BO¹¹⁺ at a bond length of 0.25: a two-sided bound from Temple's inequality, with a James–Coolidge function

Electrons 1 and 2 move around two fixed nuclei on the z axis: A, of charge 8, at z = −0.125, and B, of charge 5, at z = 0.125. Electron 1's distances from them are a₁ and b₁, electron 2's are a₂ and b₂, u is the distance between the electrons, and ∇ acts on the coordinates of both. E is the ground-state energy. In atomic units, without the constant Coulomb energy between A and B,
  H = −∇²/2 + V, with V = −8/a₁ − 8/a₂ − 5/b₁ − 5/b₂ + 1/u.
The task is to bound E from both sides, without a basis set. Proved bounds are rounded outwards at each step, starting from unrounded values, and the window comes from the printed bounds.

Use the prolate spheroidal coordinates λ₁ = (a₁ + b₁)/0.25 and μ₁ = (a₁ − b₁)/0.25, let p₁ = λ₁² − μ₁², and likewise for electron 2, so that V = 1/u − 104λ₁/p₁ − 104λ₂/p₂ + 24μ₁/p₁ + 24μ₂/p₂. The ground state is unique and positive, so it is a function of λ₁, μ₁, λ₂, μ₂ and u that is symmetric in 1 and 2. With Δ = ∇²,
  |∇λ₁|² = 64(λ₁² − 1)/p₁, |∇μ₁|² = 64(1 − μ₁²)/p₁, |∇u|² = 2, Δλ₁ = 128λ₁/p₁, Δμ₁ = −128μ₁/p₁, Δu = 4/u,
  ∇λ₁·∇u = (λ₁(p₁ − λ₂² − μ₂² + 64u²) + 2λ₂μ₁μ₂)/(2up₁),
  ∇μ₁·∇u = −(μ₁(−p₁ − λ₂² − μ₂² + 64u²) + 2λ₁λ₂μ₂)/(2up₁),
and likewise with 1 and 2 exchanged. The other products of gradients are 0.

Let E₁ be the next level among states of this form. On these states (H − E)(H − E₁) ≥ 0, as no level lies between. For a trial state with mean ⟨H⟩ < E₁ and variance σ² = ⟨H²⟩ − ⟨H⟩², that gives
  ⟨H⟩ − σ²/(E₁ − ⟨H⟩) ≤ E ≤ ⟨H⟩ (Temple's inequality).
E₁ may be replaced by a proved lower bound that is still above ⟨H⟩, but not by a variational estimate, which is too high. So first bound E₁ from below.

Leaving out the repulsion can only lower each level, and leaves sums of two orbital energies. The two orbitals have opposite angular momenta about the axis, and a larger angular momentum costs more. The lowest such state of this form is 1σ², and every other is at least as high as 1σ2σ or 1π².

To bound the orbital energies from below, let T = (k² − ∇²)/2 for one electron, and let −U be its attraction to the nuclei. By the Birman–Schwinger principle, it has as many levels below −k²/2 as kT⁻¹U has eigenvalues above k. For one nucleus of charge Z, that operator's eigenvalues are Z/n, and its eigenfunctions are the Sturmians of shell n, which are hydrogen-like orbitals that all have the exponent k. Keep the shells n ≤ N on each nucleus, and raise its other eigenvalues to Z/(N + 1). The result is the constant 13/(N + 1) plus an operator of finite rank, whose eigenvalues come from the Sturmians' overlaps, such as (1 + kR) exp(−kR) for two 1s Sturmians a distance R apart. Solving for k, separately for each parity in x and y, gives these lower bounds:
  orbital | N = 1 | N = 2 | N = 3
  1σ | −58.76 | −54.82 | −53.98
  2σ | −34.62 | −28.22 | −26.95
  1π | −21.14 | −19.27 | −19.05
Those for N = 3 were verified in interval arithmetic. They give −80.93 for 1σ2σ and −38.10 for 1π², which proves E₁ ≥ −80.93.

Now take ψ = P exp(−S), with P a polynomial and S = α(λ₁ + λ₂) + β(μ₁ + μ₂). Then
  Hψ = (WP + ∇S·∇P − ΔP/2) exp(−S), with W = V + ΔS/2 − |∇S|²/2.
If every term of P has a factor 1 + u/2 or u², the pole 1/u cancels. The variance is the mean square of Hψ/ψ − ⟨H⟩, the deviation of the local energy. The tables of regions show where that is large, but do not steer the search. Each round screens the unused terms in a fixed list of 46, with rough integrals and exponents. It shortlists the three that look best and, at random, up to three that look poorer, optimizes these more accurately, and keeps whichever gives the least σ². From round 4 on, it also keeps the runner-up, not counting near-ties, if that cuts σ² by a further 12% or so. For each state that is kept, P is optimized again after S is rounded. These rounds are only computed, and the last state is then treated rigorously.

Start with S = 1.18(λ₁ + λ₂) + 0.77(μ₁ + μ₂) and P = 1 + u/2.
Then ⟨H⟩ ≈ −100.1 and σ² ≈ 140. Temple's correction is about 140/19 ≈ 7.4.

Round 1. Of five regions, which may overlap, these have the largest shares of the variance:
  region | probability | share of σ² | mean deviation there
  an electron within 0.05 of a nucleus | 10% | 61% | −6
  μ₁μ₂ > 0.4 | 22% | 10% | 1
  μ₁μ₂ < −0.4 | 5% | 41% | −19
With the parameters that minimize σ² for each shortlisted term:
  term | its coefficient | ⟨H⟩ | σ²
  u²(μ₁ + μ₂) | 0.30 | −100.15 | 141
  (1 + u/2)(μ₁² + μ₂²) | 0.28 | −101.49 | 10.4
  (1 + u/2)(λ₁μ₁² + λ₂μ₂²) | 0.23 | −101.26 | 45.5
  (1 + u/2)(λ₁μ₂² + λ₂μ₁²) | 0.12 | −101.39 | 44.2
  u³(λ₁μ₁ + λ₂μ₂) | no gain (meaning under about 1%)
  u³(μ₁ + μ₂) | no gain
Keep (1 + u/2)(μ₁² + μ₂²). Rounded, S = 1.19(λ₁ + λ₂) + 0.42(μ₁ + μ₂) and P = (1 + u/2)(1 + 0.28(μ₁² + μ₂²)).
Then ⟨H⟩ ≈ −101.49 and σ² ≈ 10. Temple's correction is about 10/21 ≈ 0.48.

Round 2. Of five regions, which may overlap, these have the largest shares of the variance:
  region | probability | share of σ² | mean deviation there
  an electron within 0.05 of a nucleus | 10% | 31% | within ±0.5
  μ₁μ₂ > 0.4 | 16% | 22% | −1.9
  μ₁μ₂ < −0.4 | 10% | 17% | −0.1
With the parameters that minimize σ² for each shortlisted term:
  term | its coefficient | ⟨H⟩ | σ²
  (1 + u/2)(λ₁³ + λ₂³) | −0.0016 | −101.51 | 9.69
  u²(μ₁³ + μ₂³) | 0.30 | −101.51 | 8.12
  u²(λ₁μ₁² + λ₂μ₂²) | −0.13 | −101.51 | 9.46
  u² | −0.60 | −101.53 | 7.40
  (1 + u/2)(μ₁³ + μ₂³) | 0.042 | −101.51 | 7.18
Keep (1 + u/2)(μ₁³ + μ₂³). Rounded, S = 1.19(λ₁ + λ₂) + 0.47(μ₁ + μ₂) and P = (1 + u/2)(1 + 0.29(μ₁² + μ₂²) + 0.04(μ₁³ + μ₂³)).
Then ⟨H⟩ ≈ −101.51 and σ² ≈ 7.2. Temple's correction is about 7.2/21 ≈ 0.34.

Round 3. Of five regions, which may overlap, these have the largest shares of the variance:
  region | probability | share of σ² | mean deviation there
  u < 0.1 | 6% | 19% | −3.0
  an electron within 0.05 of a nucleus | 10% | 31% | 0.6
  μ₁μ₂ > 0.4 | 17% | 28% | −0.7
With the parameters that minimize σ² for each shortlisted term:
  term | its coefficient | ⟨H⟩ | σ²
  u²(λ₁ + λ₂) | −0.090 | −101.54 | 5.30
  u²(λ₁²μ₂ + λ₂²μ₁) | 0.0074 | −101.51 | 7.08
  u⁴ | −0.62 | −101.53 | 6.57
  u³ | −0.66 | −101.53 | 5.80
  u² | −0.56 | −101.54 | 4.48
  u²(μ₁²μ₂ + μ₁μ₂²) | no gain
Keep u². Rounded, S = 1.17(λ₁ + λ₂) + 0.47(μ₁ + μ₂) and P = (1 + u/2)(1 + 0.29(μ₁² + μ₂²) + 0.04(μ₁³ + μ₂³)) − 0.6u².
Then ⟨H⟩ ≈ −101.54 and σ² ≈ 4.5. Temple's correction is about 4.5/21 ≈ 0.21.

Round 4. Of five regions, which may overlap, these have the largest shares of the variance:
  region | probability | share of σ² | mean deviation there
  an electron within 0.05 of a nucleus | 10% | 45% | within ±0.05
  μ₁μ₂ > 0.4 | 18% | 35% | 0.4
  μ₁μ₂ < −0.4 | 9% | 18% | −1.0
With the parameters that minimize σ² for each shortlisted term:
  term | its coefficient | ⟨H⟩ | σ²
  μ₁μ₂(1 + u/2) | no gain
  u⁴(μ₁ + μ₂) | no gain
  u²(μ₁³ + μ₂³) | 0.11 | −101.54 | 4.23
  λ₁λ₂u² | no gain
  μ₁μ₂u² | −0.31 | −101.54 | 4.03
One more, within 2% of the best, is left out of the table.
Keep μ₁μ₂u². Rounded, S = 1.17(λ₁ + λ₂) + 0.47(μ₁ + μ₂) and P = (1 + u/2)(1 + 0.29(μ₁² + μ₂²) + 0.04(μ₁³ + μ₂³)) − 0.6u² − 0.3μ₁μ₂u².
Then ⟨H⟩ ≈ −101.54 and σ² ≈ 4.1. Temple's correction is about 4.1/21 ≈ 0.20.

Round 5. Of five regions, which may overlap, these have the largest shares of the variance:
  region | probability | share of σ² | mean deviation there
  an electron within 0.05 of a nucleus | 10% | 45% | 0.2
  μ₁μ₂ > 0.4 | 18% | 32% | 0.3
  μ₁μ₂ < −0.4 | 10% | 18% | 0.2
With the parameters that minimize σ² for each shortlisted term:
  term | its coefficient | ⟨H⟩ | σ²
  u²(λ₁² + λ₂²) | no gain
  (1 + u/2)(λ₁²λ₂ + λ₁λ₂²) | no gain
  u²(μ₁² + μ₂²) | −0.14 | −101.55 | 3.75
  (1 + u/2)(μ₁²μ₂ + μ₁μ₂²) | −0.020 | −101.54 | 3.56
  u²(μ₁ + μ₂) | 0.089 | −101.54 | 3.93
  u²(λ₁μ₁² + λ₂μ₂²) | −0.075 | −101.55 | 3.75
Keep (1 + u/2)(μ₁²μ₂ + μ₁μ₂²). Rounded, S = 1.18(λ₁ + λ₂) + 0.46(μ₁ + μ₂) and P = (1 + u/2)(1 + 0.28(μ₁² + μ₂²) + 0.035(μ₁³ + μ₂³) − 0.02(μ₁²μ₂ + μ₁μ₂²)) − 0.5u² − 0.3μ₁μ₂u².
Then ⟨H⟩ ≈ −101.55 and σ² ≈ 3.7. Temple's correction is about 3.7/21 ≈ 0.18.

Round 6. With the parameters that minimize σ² for each shortlisted term:
  term | its coefficient | ⟨H⟩ | σ²
  u²(λ₁μ₁μ₂ + λ₂μ₁μ₂) | 0.13 | −101.55 | 3.31
  (1 + u/2)(λ₁μ₂² + λ₂μ₁²) | −0.0062 | −101.54 | 3.49
Two more, within 2% of the best, are left out of the table.
Keep u²(λ₁μ₁μ₂ + λ₂μ₁μ₂). Rounded, S = 1.18(λ₁ + λ₂) + 0.46(μ₁ + μ₂) and P = (1 + u/2)(1 + 0.27(μ₁² + μ₂²) + 0.034(μ₁³ + μ₂³) − 0.022(μ₁²μ₂ + μ₁μ₂²)) − 0.5u² − 0.9μ₁μ₂u² + 0.13u²(λ₁μ₁μ₂ + λ₂μ₁μ₂).
Then ⟨H⟩ ≈ −101.55 and σ² ≈ 3.4. Temple's correction is about 3.4/21 ≈ 0.16.

Round 7. Of five regions, which may overlap, these have the largest shares of the variance:
  region | probability | share of σ² | mean deviation there
  an electron within 0.05 of a nucleus | 10% | 48% | within ±0.05
  μ₁μ₂ > 0.4 | 17% | 34% | 0.1
  μ₁μ₂ < −0.4 | 10% | 19% | 0.1
With the parameters that minimize σ² for each shortlisted term:
  term | its coefficient | ⟨H⟩ | σ²
  (1 + u/2)(λ₁² + λ₂²) | no gain
  u³(μ₁ + μ₂) | no gain
  μ₁μ₂(1 + u/2) | no gain
  (1 + u/2)(λ₁μ₁² + λ₂μ₂²) | −0.017 | −101.55 | 3.14
Two more, within 2% of the best, are left out of the table.
Keep (1 + u/2)(λ₁μ₁² + λ₂μ₂²). Rounded, S = 1.17(λ₁ + λ₂) + 0.46(μ₁ + μ₂) and P = (1 + u/2)(1 + 0.29(μ₁² + μ₂²) + 0.03(μ₁³ + μ₂³) − 0.02(μ₁²μ₂ + μ₁μ₂²) − 0.014(λ₁μ₁² + λ₂μ₂²)) − 0.56u² − 0.86μ₁μ₂u² + 0.12u²(λ₁μ₁μ₂ + λ₂μ₁μ₂).
Then ⟨H⟩ ≈ −101.55 and σ² ≈ 3.3. Temple's correction is about 3.3/21 ≈ 0.16.

Round 8. With the parameters that minimize σ² for each shortlisted term:
  term | its coefficient | ⟨H⟩ | σ²
  u²(λ₁μ₂² + λ₂μ₁²) | −0.028 | −101.55 | 3.00
  u²(λ₁²μ₁ + λ₂²μ₂) | no gain
  (1 + u/2)(λ₁²λ₂ + λ₁λ₂²) | no gain
  u³(λ₁μ₁ + λ₂μ₂) | no gain
Two more, within 2% of the best, are left out of the table.
Keep u²(λ₁μ₂² + λ₂μ₁²). Rounded, S = 1.17(λ₁ + λ₂) + 0.46(μ₁ + μ₂) and P = (1 + u/2)(1 + 0.29(μ₁² + μ₂²) + 0.03(μ₁³ + μ₂³) − 0.02(μ₁²μ₂ + μ₁μ₂²) − 0.014(λ₁μ₁² + λ₂μ₂²)) − 0.54u² − 0.8μ₁μ₂u² + 0.1u²(λ₁μ₁μ₂ + λ₂μ₁μ₂) − 0.03u²(λ₁μ₂² + λ₂μ₁²).
Then ⟨H⟩ ≈ −101.55 and σ² ≈ 3.1. Temple's correction is about 3.1/21 ≈ 0.15.
In one more round, the best shortlisted term cuts σ² by less than 4%, so stop here.

For the last state kept, Neumann's expansion of 1/u reduces the integrals to one dimension, where they were enclosed in interval arithmetic. One term of (Hψ)² has a factor 1/u², which that expansion can't treat. It is the square of a vector's component along the line between the electrons, and where they are close it was bounded by the whole vector's square, which adds a little to the variance. The result is ⟨H⟩ ≈ −101.5485 and σ² ≤ 3.13. Temple's correction is at most 3.13/20.6 ≤ 0.152, which proves −101.701 ≤ E ≤ −101.548, a window of 0.15.